Quantum Max Cut on a graph with 9 vertices and 13 edges

On 9 qubits, hᵢⱼ = (1 − SWAPᵢⱼ)/2 projects on a singlet. Bound the top eigenvalue λ of Σ hᵢⱼ over the 13 edges 1–2, 1–8, 2–3, 2–4, 3–4, 3–5, 4–5, 4–9, 5–6, 6–7, 6–8, 7–8, 8–9.

Bounds are rounded outwards (lower ones down, upper ones up). Percentages come from the printed bounds, and the share of λ that the matching achieves is rounded down.

Any state's score bounds λ from below. A maximum cut, {1,3,4,6,7,9} | {2,5,8}, misses 3–4, 4–9, 6–7, and scores 10/2 as a product state. Singlets on the matching 1–8, 3–5, 4–9, 6–7 leave 1/4 on the other edges, and score 4 + 9/4 = 6.25.

From above, a star of d edges has Σh ≤ (d+1)/2, so the positive parts of 2⟨h⟩ − 1 form a fractional matching. Its dual, yᵢ + yⱼ ≥ 1 with y = 1/2 on every vertex, gives λ ≤ (13 + 4.5)/2 = 8.75.

Squares of Hermitian operators are nonnegative, and expand by h² = h and {hᵢⱼ, hᵢₖ} = (hᵢⱼ + hᵢₖ − hⱼₖ)/2.
  (4 − 2h₁₂ − 3h₁₈)² = 16 − 9h₁₂ − 12h₁₈ − 3h₂₈, weight 2
  (2 − (h₁₂ + h₂₃ + h₂₄))² = 4 − 2(h₁₂ + h₂₃ + h₂₄) − 0.5(h₁₃ + h₁₄ + h₃₄), weight 3
  (2 − (h₃₅ + h₄₅ + h₅₆))² = 4 − 2(h₃₅ + h₄₅ + h₅₆) − 0.5(h₃₄ + h₃₆ + h₄₆), weight 12
  (3 − 2(h₄₉ + h₈₉))² = 9 − 6(h₄₉ + h₈₉) − 2h₄₈, weight 4
  (3 − 2(h₂₃ + h₂₄ + h₃₄))² = 9 − 6(h₂₃ + h₂₄ + h₃₄), weight 3
  (3 − 2(h₆₇ + h₆₈ + h₇₈))² = 9 − 6(h₆₇ + h₆₈ + h₇₈), weight 4
The weighted sum is ≥ 0, with constant 2×16 + 3×4 + 12×4 + 4×9 + 3×9 + 4×9 = 191. Dropping non-edges, each coefficient of −h should reach 24:
  1–2: 2×9 + 3×2 = 24
  1–8: 2×12 = 24
  2–3: 3×2 + 3×6 = 24
  2–4: 3×2 + 3×6 = 24
  3–4: 3×0.5 + 12×0.5 + 3×6 = 25.5
  3–5: 12×2 = 24
  4–5: 12×2 = 24
  4–9: 4×6 = 24
  5–6: 12×2 = 24
  6–7: 4×6 = 24
  6–8: 4×6 = 24
  7–8: 4×6 = 24
  8–9: 4×6 = 24
So λ ≤ 191/24 < 7.9584.

Diagonalization certifies 7.18336 ≤ λ ≤ 7.18337. Measured from the lower end, the stars are 22% off and these squares 11%. At level k of a hierarchy, a semidefinite program finds the best sum of squares of degree-k polynomials in Paulis or swaps:
  Pauli level 1 (36 moments): λ ≤ 9.8118, 37% off
  swap level 1 (414 moments): λ ≤ 7.4487, 3.7% off
  Pauli level 2 (414 moments, 0.2 s): λ ≤ 7.2767, 1.3% off
  swap level 1 plus products of two edges (1217 moments, 1 s): λ ≤ 7.18337, <0.001% off

Uncertified ⟨h⟩ at swap level 1 (in brackets, the top eigenstate): 0.69 (0.60) on 1–2, 0.66 (0.68) on 1–8, 0.69 (0.79) on 2–3, 0.40 (0.33) on 2–4, 0.33 (0.29) on 3–4, 0.60 (0.48) on 3–5, 0.49 (0.53) on 4–5, 0.77 (0.76) on 4–9, 0.73 (0.74) on 5–6, 0.64 (0.60) on 6–7, 0.30 (0.30) on 6–8, 0.53 (0.50) on 7–8, 0.61 (0.57) on 8–9. The relaxation puts 12.096 on the 36 pairs within {1…9}, where a total spin ≥ 1/2 allows (9 − 1)(9 + 3)/8 = 12. That constraint alone gives 7.4409, closing 3% of the gap. Summed before rounding, the relaxation puts 3.131 on 1–2, 1–8, 2–4, 4–9, 8–9, whose top eigenvalue is ≈ 3.118. That constraint alone gains almost nothing.

Total spin 9/2 scores 0. For each lower total spin S, the top eigenvalue, and its bound from swap level 1 with ⟨hS²⟩ = S(S+1)⟨h⟩ imposed:
  S = 7/2, irrep [8,1], dimension 9 − 1 = 8: 2.677; bound 2.760
  S = 5/2, irrep [7,2], dimension 36 − 9 = 27: 5.157; bound 5.235
  S = 3/2, irrep [6,3], dimension 84 − 36 = 48: 6.596; bound 6.777
  S = 1/2, irrep [5,4], dimension 126 − 84 = 42: 7.183; bound 7.414
Only S = 1/2 has a bound reaching λ.

By the printed squares alone, the matching achieves 6.25/7.9584 ≥ 78.5% of λ.